Testing a local energy checked on a grid for a linear rotor in an axial field

(a) A linear rotor has H = L² + V with V = −2 cos θ − cos²θ, in units of its rotational constant. E₀ is its lowest energy. The ground state has no node, so work among functions of θ alone. Here ∇²ψ = ψ″ + ψ′ cot θ, with weight sin θ. With c = cos θ ∈ [−1, 1], V = −c² − 2c. Let C be the least value of Hξ/ξ at c = −1/2, 0 and 1/2, where ξ > 0 has −ξ′/ξ = (9/10) sin θ. Prove or refute the claim E₀ ≥ C.
(b) As in (a), with V = −2 cos θ − 2 cos²θ (which becomes −2c² − 2c) and −ξ′/ξ = (1/2 − c/2) sin θ.
(c) As in (a), with V = −2 cos θ − 4 cos²θ (which becomes −4c² − 2c) and −ξ′/ξ = sin θ.

Bounds are rounded outwards (lower ones down, upper ones up), and in the proof C is rounded towards E₀. Gaps and percentages come from the rounded numbers as printed.

(a) The local energy is −c² − 2c + 9c/5 − (81/100 − 81c²/100) = −19c²/100 − c/5 − 81/100, with the values
  c = −1/2: −19/400 + 1/10 − 81/100 = −303/400
  c = 0: −81/100
  c = 1/2: −19/400 − 1/10 − 81/100 = −383/400
so C = −383/400 = −0.9575. But as c → 1 it tends to −19/100 − 1/5 − 81/100 = −6/5, which is lower, so Barta's inequality with ξ does not give C.

Take ψ = 1 + c + c²/2, so that ψ′ = (−c − 1) sin θ. Averaging over the normalized measure, ⟨cⁿ⁺²⟩/⟨cⁿ⟩ = (n + 1)/(n + 3) and odd moments vanish, so ⟨c²⟩ = 1/3, ⟨c⁴⟩ = 1/5 and ⟨c⁶⟩ = 1/7. Then
  norm = ⟨c⁴/4 + c³ + 2c² + 2c + 1⟩ = 1/20 + 2/3 + 1 = 103/60
  kinetic = ⟨−c⁴ − 2c³ + 2c + 1⟩ = −1/5 + 1 = 4/5
  potential = ⟨−c⁶/4 − 3c⁵/2 − 4c⁴ − 6c³ − 5c² − 2c⟩ = −1/28 − 4/5 − 5/3 = −1051/420
and E₀ ≤ (4/5 − 1051/420)/(103/60) = −715/721 < −0.9916. That is less than C, so the claim is false.

A valid lower bound. For real W(θ), integrating ‖ψ′ + Wψ‖² by parts gives H = A†A + U, with A = d/dθ + W and U = V + div W − W², where div W = W′ + W cot θ. As A†A ≥ 0, E₀ ≥ inf U, and a number lies under U if the difference can be written with no negative term. With W = a sin θ, U = (a² − 1)c² + (2a − 2)c − a², and inf U is largest near a = 1.00. For W = sin θ,
  div W = 2c and W² = 1 − c²
  U = −1
so E₀ ≥ −1.

So −1.0000 ≤ E₀ ≤ −0.9916, a gap of 0.42% of the zero-point energy (2.00). Numerically (uncertified) E₀ ≈ −1.00000. On the same scale the lower bound misses it by under 0.001%, and the upper by 0.42%. C = −0.9575 lies above the numerical E₀ by 2.1% of that scale.

(b) The local energy is −2c² − 2c + (−3c²/2 + c + 1/2) − (−c⁴/4 + c³/2 − c/2 + 1/4) = c⁴/4 − c³/2 − 7c²/2 − c/2 + 1/4, with the values
  c = −1/2: 1/64 + 1/16 − 7/8 + 1/4 + 1/4 = −19/64
  c = 0: 1/4
  c = 1/2: 1/64 − 1/16 − 7/8 − 1/4 + 1/4 = −59/64
so C = −59/64 > −0.922. But as c → 1 it tends to 1/4 − 1/2 − 7/2 − 1/2 + 1/4 = −4, which is lower, so Barta's inequality with ξ does not give C.

Take ψ = 1 + c, so that ψ′ = −sin θ. Averaging over the normalized measure, ⟨cⁿ⁺²⟩/⟨cⁿ⟩ = (n + 1)/(n + 3) and odd moments vanish, so ⟨c²⟩ = 1/3 and ⟨c⁴⟩ = 1/5. Then
  norm = ⟨c² + 2c + 1⟩ = 1/3 + 1 = 4/3
  kinetic = ⟨−c² + 1⟩ = −1/3 + 1 = 2/3
  potential = ⟨−2c⁴ − 6c³ − 6c² − 2c⟩ = −2/5 − 2 = −12/5
and E₀ ≤ (2/3 − 12/5)/(4/3) = −13/10 = −1.3. That is less than C, so the claim is false.

A valid lower bound. With W = (bc + a) sin θ, U = b²c⁴ + 2abc³ + (a² − b² + 3b − 2)c² + (−2ab + 2a − 2)c − a² − b, and inf U is largest near a = 1.02 and b = 0.243. For W = (c/4 + 1) sin θ,
  div W = 3c²/4 + 2c − 1/4 and W² = −c⁴/16 − c³/2 − 15c²/16 + c/2 + 1
  U = c⁴/16 + c³/2 − 5c²/16 − c/2 − 5/4
  U + 63/40 = c⁴/16 + c³/2 − 5c²/16 − c/2 + 13/40 = (c − 3/4)²[(c + 1)(c/16 + 17/32) + 3/256] + (401/20480 − 5c/256) ≥ 0
so E₀ ≥ −63/40 = −1.575.

So −1.575 ≤ E₀ ≤ −1.300, a gap of 11% of the zero-point energy (2.52). Numerically (uncertified) E₀ ≈ −1.4823. On the same scale the lower bound misses it by 3.7%, and the upper by 7.2%. C ≈ −0.9219 lies above the numerical E₀ by 22% of that scale.

(c) The local energy is −4c² − 2c + 2c − (1 − c²) = −3c² − 1, with the values
  c = −1/2: −3/4 − 1 = −7/4
  c = 0: −1
  c = 1/2: −3/4 − 1 = −7/4
so C = −7/4 = −1.75. But as c → 1 it tends to −3 − 1 = −4, which is lower, so Barta's inequality with ξ does not give C.

Take ψ = 1 + c, so that ψ′ = −sin θ. Averaging over the normalized measure, ⟨cⁿ⁺²⟩/⟨cⁿ⟩ = (n + 1)/(n + 3) and odd moments vanish, so ⟨c²⟩ = 1/3 and ⟨c⁴⟩ = 1/5. Then
  norm = ⟨c² + 2c + 1⟩ = 1/3 + 1 = 4/3
  kinetic = ⟨−c² + 1⟩ = −1/3 + 1 = 2/3
  potential = ⟨−4c⁴ − 10c³ − 8c² − 2c⟩ = −4/5 − 8/3 = −52/15
and E₀ ≤ (2/3 − 52/15)/(4/3) = −21/10 = −2.1. That is less than C, so the claim is false.

A valid lower bound. With W = (bc + a) sin θ, U = b²c⁴ + 2abc³ + (a² − b² + 3b − 4)c² + (−2ab + 2a − 2)c − a² − b, and inf U is largest near a = 1.06 and b = 0.673. For W = (2c/3 + 1) sin θ,
  div W = 2c² + 2c − 2/3 and W² = −4c⁴/9 − 4c³/3 − 5c²/9 + 4c/3 + 1
  U = 4c⁴/9 + 4c³/3 − 13c²/9 − 4c/3 − 5/3
  U + 17/6 = 4c⁴/9 + 4c³/3 − 13c²/9 − 4c/3 + 7/6 = (c − 5/6)²[(c + 1)(4c/9 + 44/27) + 26/567] + (16/567)(c + 1/3)² ≥ 0
so E₀ ≥ −17/6 > −2.84.

So −2.84 ≤ E₀ ≤ −2.10, a gap of 22% of the zero-point energy (3.44). Numerically (uncertified) E₀ ≈ −2.557. On the same scale the lower bound misses it by 8.2%, and the upper by 13%. C = −1.75 lies above the numerical E₀ by 23% of that scale.